He⁺ in a spherical cavity with a screening cloud: local-energy bounds

In atomic units, H = −½∇² − 2/r + 3 − r² acts in the 3D continuum region r < 1, with ψ = 0 at r = 1. The terms after the first two are the potential of a uniform cloud of charge −2 that fills the ball. Bound E, the lowest level with ℓ = 1, from both sides. Levels are counted within that sector.

Bounds, including intermediate ones, are rounded outwards (lower ones down, upper ones up). Gaps and shortfalls come from the printed numbers.

The terms 3 − r² are at least 2. Removing the wall at r = 1 lowers every level, to the Coulomb level n = 1 + 1 = 2, so E ≥ −2²/(2·2²) + 2 = 1.500. A share 0.22 of the kinetic energy holds −2/r above its level n = 2, −0.5/0.22. The other 0.78 sees the empty cavity, whose lowest level exceeds 10.09, so E ≥ 0.78·10.09 − 0.5/0.22 + 2 ≥ 7.597. The tangent 2/r ≤ (11/32)/r² + 32/11 turns the empty cavity's Bessel order 3/2 into 5/4. That function's first positive zero exceeds 4.165, so E ≥ 4.165²/2 − 32/11 + 2 ≥ 7.764.

Put r = x and write the radial function as r f(x). On 0 < x < 1,
  Hf = [−x f″ − 4f′ − (4 − 6x + 2x³)f]/(2x).
The boundary condition is f(1) = 0. If f > 0 inside, E lies between the extremes of the local energy e = Hf/f (Barta). For e to stay finite, f needs f′(0) = −f(0) (the cusp) and f″(1) = −4f′(1).

Degree 3 allows:
  f = (1 − x)(2 − x²) = 2 − 2x − x² + x³,
  f′ = −2 − 2x + 3x²,
  f″ = −2 + 6x,
  2x·Hf = 30x − 26x² − 14x³ + 10x⁴ + 2x⁵ − 2x⁶,
  e = (15 + 2x − 5x² + x⁴)/(2 − x²).
Expand both polynomials in x^j(1 − x)^(4 − j):
j | numerator | denominator | ratio
0 | 15 | 2 | 7.50
1 | 62 | 8 | 7.75
2 | 91 | 11 | 8.27
3 | 56 | 6 | 9.33
4 | 13 | 1 | 13.00
The denominators are positive, so f has no other zero and e is a weighted mean of the ratios. Rows 0 and 4 prove 7.50 ≤ E ≤ 13.00.

Degree 7 does better:
  f = (1 − x)(158 − 125x² + 8x³ + 29x⁴ − 2x⁵ − 2x⁶) = 158 − 158x − 125x² + 133x³ + 21x⁴ − 31x⁵ + 2x⁷,
  f′ = −158 − 250x + 399x² + 84x³ − 155x⁴ + 14x⁶,
  f″ = −250 + 798x + 252x² − 620x³ + 84x⁵,
  2x·Hf = 2830x − 2842x² − 2186x³ + 2270x⁴ + 500x⁵ − 592x⁶ − 50x⁷ + 74x⁸ − 4x¹⁰,
  e = (1415 − 6x − 1099x² + 36x³ + 286x⁴ − 10x⁵ − 35x⁶ + 2x⁷ + 2x⁸)/(158 − 125x² + 8x³ + 29x⁴ − 2x⁵ − 2x⁶).
Expand both polynomials in x^j(1 − x)^(8 − j):
j | numerator | denominator | ratio
0 | 1415 | 158 | 8.95570
1 | 11314 | 1264 | 8.95095
2 | 38479 | 4299 | 8.95069
3 | 72556 | 8106 | 8.95090
4 | 82821 | 9254 | 8.94975
5 | 58544 | 6542 | 8.94895
6 | 25020 | 2795 | 8.95170
7 | 5910 | 660 | 8.95455
8 | 591 | 66 | 8.95455
Rows 5 and 0, rounded outwards, prove 8.94894 ≤ E ≤ 8.95570. Subdivision sharpens that to 8.95033 ≤ E ≤ 8.95570, with e least near x = 0.52.

The next level in the sector is Δ ≈ 18.8 higher. Polynomials fitted to flatten e about a numerical solution's energy, checked exactly, give:
degree | lower | upper | gap/Δ | seconds
5 | 8.89 | 9.01 | 0.0064 | 0.008
7 | 8.95068 | 8.95118 | 2.7e-5 | 0.01
9 | 8.950910 | 8.950937 | 1.4e-6 | 0.02
11 | 8.95092363 | 8.95092379 | 8.5e-9 | 0.02

At E ≈ 8.951 the eigenfunction's series begins 1 − x − 0.790x² + 0.837x³ + 0.145x⁴ − 0.213x⁵, and f/158 begins 1 − x − 0.791x² + 0.842x³ + 0.133x⁴ − 0.196x⁵. The printed f of degree 7 has ⟨r⟩ ≈ 0.5736, against 0.5736 for the eigenfunction (both uncertified). Its bounds are 2.9e-4 Δ apart, while its mean energy agrees with E to 1e-8 Δ. The comparison bounds fall short of the best upper bound by 0.40 Δ (free atom), 0.072 Δ (shared kinetic energy) and 0.063 Δ (inverse-square tangent).

The sector's lowest level of H + g/r is concave in g, with slope ⟨1/r⟩. Local-energy bounds put it above 9.14388 at g = 0.1, above 8.75743 at g = −0.1 and below 8.95093 at g = 0. The two chords give 1.9295 ≤ ⟨1/r⟩ ≤ 1.9350.